A quantum dot of eleven unit cubes in two layers

Layer 1:
· · ·
A B C
D E F

Layer 2:
· G ·
H I J
K · ·

Layers are stacked along z, with x to the right and y up the page. Bound the lowest eigenvalue λ of the continuum −∇² in the union of A to K, with ψ = 0 on its surface. Then bound the probabilities of some well-occupied cubes.

Bounds, including those on probabilities, are rounded outwards (lower ones down, upper ones up). Gaps and the probabilities' ranges come from the printed bounds.

Enlarging the dot lowers λ, so the enclosing 3×3×2 box gives λ ≥ π²(1/9 + 1/9 + 1/4) ≥ 4.660. The ball of the same volume 11, with a radius just under 1.3797, lies lower too (Faber–Krahn), so λ ≥ π²/1.3797² ≥ 5.184. Along a wall-to-wall chord of length ℓ, the kinetic energy is at least π²/ℓ² per unit probability. Summed over the axis-parallel chords through a point, 1/ℓ² is 1/9 + 1/4 + 1/4 = 11/18 in A, B, C, D, H and I; 1/9 + 1/4 + 1 = 49/36 in E, F and J; 1/4 + 1/4 + 1 = 3/2 in K; 1/4 + 1 + 1 = 9/4 in G. So λ ≥ 11π²/18 ≥ 6.031.

A plane section, which costs at least its own lowest level (certified separately), can replace two of the chords. Each cube then pays for its section and for the chord normal to it.

normal | sections and their lower bounds | a cheapest cube | λ ≥
x | ADHK 4.93; BEGI 8.58; CFJ 9.58 | A: 4.93 + π²/9 | 6.02
y | ABCHIJ 3.56; DEFK 9.35; G 19.73 | A: 3.56 + π²/4 | 6.02
z | ABCDEF 3.56; GHIJK 7.68 | A: 3.56 + π²/4 | 6.02

The inscribed 3×2×1 box ABCDEF gives λ ≤ 49π²/36 ≤ 13.44. A better trial state mixes the normalized ground states of four boxes, each extended by zero: u₁ on ABCDEF (3×2×1, level 13.44), u₂ on ABCHIJ (3×1×2, level 13.44), u₃ on ADHK (1×2×2, level 14.81) and u₄ on GI (1×2×1, level 22.21). Where they overlap, (∫uᵢuⱼ, ∫∇uᵢ·∇uⱼ) is (0.360, 2.18) for u₁u₂; (0.214, 1.30) for u₁u₃ and u₂u₃; (0.258, 1.56) for u₂u₄. These are rounded to the safe side, and ψ = 10u₁ + 10u₂ + 5u₃ + u₄ has ∫ψ² ≥ 345.96 and ∫|∇ψ|² ≤ 3807.66, so λ ≤ 11.01.

Hersch's method gives each shared face its own number p, and adds p∫ψ² over that face to the energy on one side and −p∫ψ² on the other, which changes nothing in total. Each cube then separates into intervals with these Robin coefficients at their ends (∞ at walls), and λ is at least the lowest cube's level. The table gives each interval's two coefficients and its ground state, with rounded constants and coordinates measured within the cube, and adds up the exact levels, each rounded down.

cube | x ends: ground state | y | z | level ≥
A | (∞, −0.1): sin(1.50x) | (0.6, ∞): sin(1.88(1−y)) | (∞, 0.2): sin(1.69z) | 2.26 + 3.53 + 2.85 = 8.64
B | (0.1, 1): cos(0.929x − 0.11) | (1.3, ∞): sin(2.12(1−y)) | (∞, 0.5): sin(1.84z) | 0.86 + 4.49 + 3.37 = 8.72
C | (−1, ∞): (1−x) | (1.5, ∞): sin(2.17(1−y)) | (∞, 0.9): sin(1.99z) | 4.72 + 3.97 = 8.69
D | (∞, 0.6): sin(1.88x) | (∞, −0.6): sin(1.05y) | (∞, 1): sin(2.03z) | 3.53 + 1.10 + 4.11 = 8.74
E | (−0.6, 0.8): sinh(0.513(1−x) + 0.76) | (∞, −1.3): sinh(0.978y) | (∞, ∞): sin(πz) | −0.27 − 0.96 + 9.86 = 8.63
F | (−0.8, ∞): sin(0.759(1−x)) | (∞, −1.5): sinh(1.29y) | (∞, ∞): sin(πz) | 0.57 − 1.66 + 9.86 = 8.77
G | (∞, ∞): sin(πx) | (−3.3, ∞): sinh(3.29(1−y)) | (∞, ∞): sin(πz) | 9.86 − 10.83 + 9.86 = 8.89
H | (∞, −0.1): sin(1.50x) | (1.3, ∞): sin(2.12(1−y)) | (−0.2, ∞): sin(1.43(1−z)) | 2.26 + 4.49 + 2.05 = 8.80
I | (0.1, 1.4): cos(1.03x − 0.097) | (∞, 3.3): sin(2.49y) | (−0.5, ∞): sin(1.17(1−z)) | 1.06 + 6.22 + 1.35 = 8.63
J | (−1.4, ∞): sinh(1.14(1−x)) | (∞, ∞): sin(πy) | (−0.9, ∞): sin(0.542(1−z)) | −1.31 + 9.86 + 0.29 = 8.84
K | (∞, ∞): sin(πx) | (∞, −1.3): sinh(0.978y) | (−1, ∞): (1−z) | 9.86 − 0.96 = 8.90

Hence λ ≥ 8.63, set by E and I, which beats the planes' 6.02. Subdividing tightens this. Each row below uses the optimal p on its grid for the lower bound, and Rayleigh–Ritz with piecewise triquadratic functions for the upper one. Graded parts grow as 1:3:5 from both ends.

parts per side | numbers p | functions | lower | upper | gap/upper | time
1 | 15 | 31 | 8.72 | 10.16 | 14% | 10 ms
2 equal | 192 | 447 | 9.12 | 9.94 | 8.2% | 40 ms
4 equal | 1824 | 4543 | 9.46 | 9.85 | 4.0% | 0.4 s
4 graded | 1824 | 4543 | 9.56 | 9.83 | 2.7% | 0.4 s
6 graded | 6480 | 16511 | 9.67 | 9.81 | 1.4% | 3.5 s

Add a potential ±v where the ground state has probability P. As a trial state it gives λ(±v) ≤ λ ± vP, so with λ ≤ 9.81, Hersch's lower bounds on λ(+v) and λ(−v) confine P.

place | v | λ(+v) ≥ | λ(−v) ≥ | proved range of P | best trial state
B | 5 | 10.52 | 7.76 | 14.2% to 41.0% | 26.7%
A | 5 | 10.17 | 8.24 | 7.2% to 31.4% | 18.7%
I | 5 | 10.04 | 8.38 | 4.6% to 28.6% | 13.3%